Delsarte–Yudin and Cohn–Woo three-point bounds for 21 particles on the sphere S² with the logarithmic repulsion −ln r

N = 21 classical particles lie on the unit sphere in ℝ³, and r is the chord between two. The energy E sums −ln r over all 210 pairs, and E₀ is its minimum.

Bounds are rounded outwards (lower ones down, upper ones up). The percentages that pairs and triples leave or close come from the printed bounds.

With t = x·y = 1 − r²/2, a pair has f(t) = −½ ln(2 − 2t). The zonal polynomials of S² are P₁ = t, P₂ = (3t² − 1)/2, P₃ = (5t³ − 3t)/2, P₄ = (35t⁴ − 30t² + 3)/8, P₅ = (63t⁵ − 70t³ + 15t)/8, P₆ = (231t⁶ − 315t⁴ + 105t² − 5)/16, P₇ = (429t⁷ − 693t⁵ + 315t³ − 35t)/16, … By the addition theorem, each structure factor S_k = 1 + (2/21) Σ_pairs P_k(t) is a sum of squares. For h = Σ c_k P_k,
E = 220.5 c₀ − 10.5 h(1) + Σ_pairs (f − h) + 10.5 Σ_(k≥1) c_k S_k,
so E₀ ≥ 220.5 c₀ − 10.5 h(1) if h ≤ f and c₁, c₂, … ≥ 0.

Where should h touch f? The uniform moments are ⟨t^j⟩ = 0, 1/3, 0, 1/5, 0, 1/7, 0, 1/9, … If S₁ to S_m vanished, a particle's 20 partners would have Σ t^j = 21⟨t^j⟩ − 1 = −1, 6, −1, 16/5, −1, 2, −1, 4/3, … up to j = m. Rule m, the Gauss or Radau quadrature for these sums, puts w partners at each root t of a polynomial. As f's derivatives are nonnegative, its Hermite interpolant there is an h ≤ f. Each has c_k ≥ 0, and proves E₀ ≥ 10.5 Σ w f. The last column is the rule's own 1 + Σ w P_(m+1)(t), which no real configuration can make negative. All entries are calculated from the unrounded t and w.
m | polynomial | t (w) | f(t) | lower bound | S_(m+1)
1 | 20t + 1 | −1/20 (20) | −0.3710 | −78.0 | −8.9
2 | (t + 1)(19t − 5) | −1 (4.96), 5/19 (15.04) | −0.6931, −0.1939 | −66.71 | −9.2
3 | 17t² + 2t − 5 | −0.604 (9.84), 0.487 (10.16) | −0.5829, −0.01314 | −61.62 | −5.8
4 | (t + 1)(25t² − 6t − 5) | −1 (2.15), −0.343 (9.99), 0.583 (7.86) | −0.6931, −0.4940, 0.09080 | −60.01 | −5.3
5 | 20t³ + 5t² − 10t − 1 | −0.798 (5.23), −0.097 (8.55), 0.645 (6.21) | −0.6399, −0.3929, 0.1715 | −59.275 | −2.9
6 | (t + 1)(105t³ − 5t² − 45t + 1) | −1 (1.09), −0.642 (5.88), 0.022 (7.48), 0.668 (5.55) | −0.6931, −0.5947, −0.3354, 0.2046 | −59.0876 | −0.82
7 | 175t⁴ + 140t³ − 90t² − 60t + 3 | −0.938 (1.9), −0.580 (5.53), 0.047 (7.13), 0.671 (5.45) | −0.6773, −0.5754, −0.3225, 0.2093 | −59.0692 | 4.9
At m = 8, the rule has a root outside (−1, 1). Rule 7 has S₉ = 4.2, S₁₀ = −3.0, S₁₁ = 0.75, S₁₂ = 0.45, S₁₃ = 0.55. Imposing S_k ≥ 0 up to k = 24 gives −59.0609.

For an explicit h of degree 6, round the nodes to −1, −0.65, −0.65, 0, 0, 0.65, 0.65 (doubled where h is tangent). Calculated unrounded and shown to 6 decimals, f's divided differences are
order 0: −0.693147, −0.596961, −0.596961, −0.346574, −0.346574, 0.178337, 0.178337
order 1: 0.274817, 0.30303, 0.385212, 0.5, 0.807555, 1.428571
order 2: 0.080609, 0.126433, 0.176597, 0.473162, 0.955409
order 3: 0.045824, 0.077176, 0.228127, 0.741918
order 4: 0.031352, 0.116116, 0.395224
order 5: 0.051372, 0.214698
order 6: 0.098986
h = −0.693147 + 0.274817(t + 1) + 0.080609(t + 1)(t + 0.65) + 0.045824(t + 1)(t + 0.65)² + 0.031352(t + 1)(t + 0.65)²t + 0.051372(t + 1)(t + 0.65)²t² + 0.098986(t + 1)(t + 0.65)²t²(t − 0.65)
= −0.346574 + 0.5t + 0.234529t² + 0.137417t³ + 0.172027t⁴ + 0.214698t⁵ + 0.098986t⁶
= −0.219851 + 0.674464 P₁ + 0.30179 P₂ + 0.150388 P₃ + 0.070173 P₄ + 0.027263 P₅ + 0.006856 P₆.
Here f − h = (t + 1)(t + 0.65)²t²(t − 0.65)² f⁽⁷⁾(ξ)/5040 ≥ 0, h(1) = 1.011083 and E₀ ≥ −59.094.

Could real particles follow rule 7? Call its shells A, B, C, D. The polynomials ℓ_a = Σ ℓ_ak P_k that are 1 on shell a and 0 on the others are 0.0488 − 0.3794 P₁ + 0.1621 P₂ − 0.7063 P₃, 0.3664 − 0.149 P₁ + 0.5222 P₂ + 1.4257 P₃, 0.2149 − 0.3255 P₁ − 1.4649 P₂ − 1.0378 P₃, 0.37 + 0.8539 P₁ + 0.7806 P₂ + 0.3184 P₃. Sums of their products would be uniform averages, so a pair in shell c, at t, would carry 21 Σ ℓ_ak ℓ_bk P_k(t)/n_k − ℓ_a(1)δ_bc − ℓ_b(1)δ_ac triangles with the other sides a and b, where n_k = 1, 3, 5, 7 counts harmonics. The table uses the unrounded t and ℓ, and takes each triangle on one of its sides.
ab on c | Gram determinant | count
AA on A | −3.287 | −0.035
AB on A | −2.116 | 0.109
AC on A | −0.678 | −0.235
AD on A | −0.029 | 1.06
BB on A | −1.184 | −0.383
BC on A | −0.167 | 1.611
BD on A | 0.064 | 4.192
CC on A | 0.112 | 5.54
CD on A | −0.391 | 0.21
DD on A | −1.625 | −0.016
BB on B | −0.401 | 0.733
BC on B | 0.356 | 2.358
BD on B | 0.328 | 1.569
CC on B | 0.656 | 1.819
CD on B | 0.174 | 2.396
DD on B | −0.76 | 0.041
CC on C | 0.994 | 1.528
CD on C | 0.548 | 1.71
DD on C | 0.139 | 1.821
DD on D | 0.253 | 2.027
The count is negative for AA on A, AC on A, BB on A and DD on A. The count is positive, although a negative determinant forbids the triangle, for AB on A, AD on A, BC on A, CD on A, BB on B and DD on B.

For three distinct particles x, y, z let u = x·y, v = x·z, p = y·z − uv and q = (1 − u²)(1 − v²). The zonal polynomials of the azimuths about x become Q₀ = 1, Q₁ = p, Q₂ = 2p² − q, Q₃ = 4p³ − 3pq, Q₄ = 8p⁴ − 8p²q + q², Q₅ = 16p⁵ − 20p³q + 5pq², … Averaged over triples, M_k[i, j] = 19⟨u^i v^j Q_k⟩ + ⟨u^(i+j) (1 − u²)^k⟩ is positive semidefinite, by the same addition theorem, and the Gram determinant requires q ≥ p². A semidefinite program adds this up to total degree D, and interval arithmetic verifies its bound.
D | moments | nearest shells t (w) with w > 0.06, uncertified | lower bound | seconds
14 | 146 | …, −0.24 (0.3), −0.06 (4), 0.14 (3.5), 0.66 (2.6), 0.69 (2.8) | −59.0563 | 3.2
16 | 203 | …, −0.08 (3.5), 0.13 (3.8), 0.48 (0.3), 0.66 (3.4), 0.7 (1.8) | −59.0395 | 13

The best of 1000 numerical descents has, numerically, the point group C2v, 9 kinds of site and the Delaunay coordinations 4 (×1), 5 (×10), 6 (×10), with t from −0.998 to 0.715. Its verified energy gives −59.0395 ≤ E₀ ≤ −59.0009. Random positions average −40.56, so the correlation energy (the amount that the upper bound saves) is 18.44. Pairs alone leave 0.33% of the correlation energy. Triples close 7.7% of that at D = 14 and 35.7% at D = 16, leaving 0.21%.

At D = 16 the gain over pairs (uncertified) falls to 23% without M₁, 56% without M₂, 56% without M₃, 82% without M₄ and 81% without M₅. It stays above 95% without any one of q ≥ p² and M₀. These tests don't cover the other constraints. S₁ to S₁₀ are 0, 0, 0, 0.00021, 0.00028, 0.015, 0.28, 5.2, 1.4, 0.26 in the relaxed optimum (where 0 means under 10⁻⁴) and 0, 3.3×10⁻⁶, 7.0×10⁻⁵, 0.011, 0.015, 0.0065, 0.60, 4.9, 0.72, 0.87 in the trial. On the trial, the certificate's slack comes from penalized triangles (64%), M₄ (11%) and smaller terms (25%). No pair's slack can exceed the gap, so interval bounds on it show that a ground state has every r ≥ 0.36.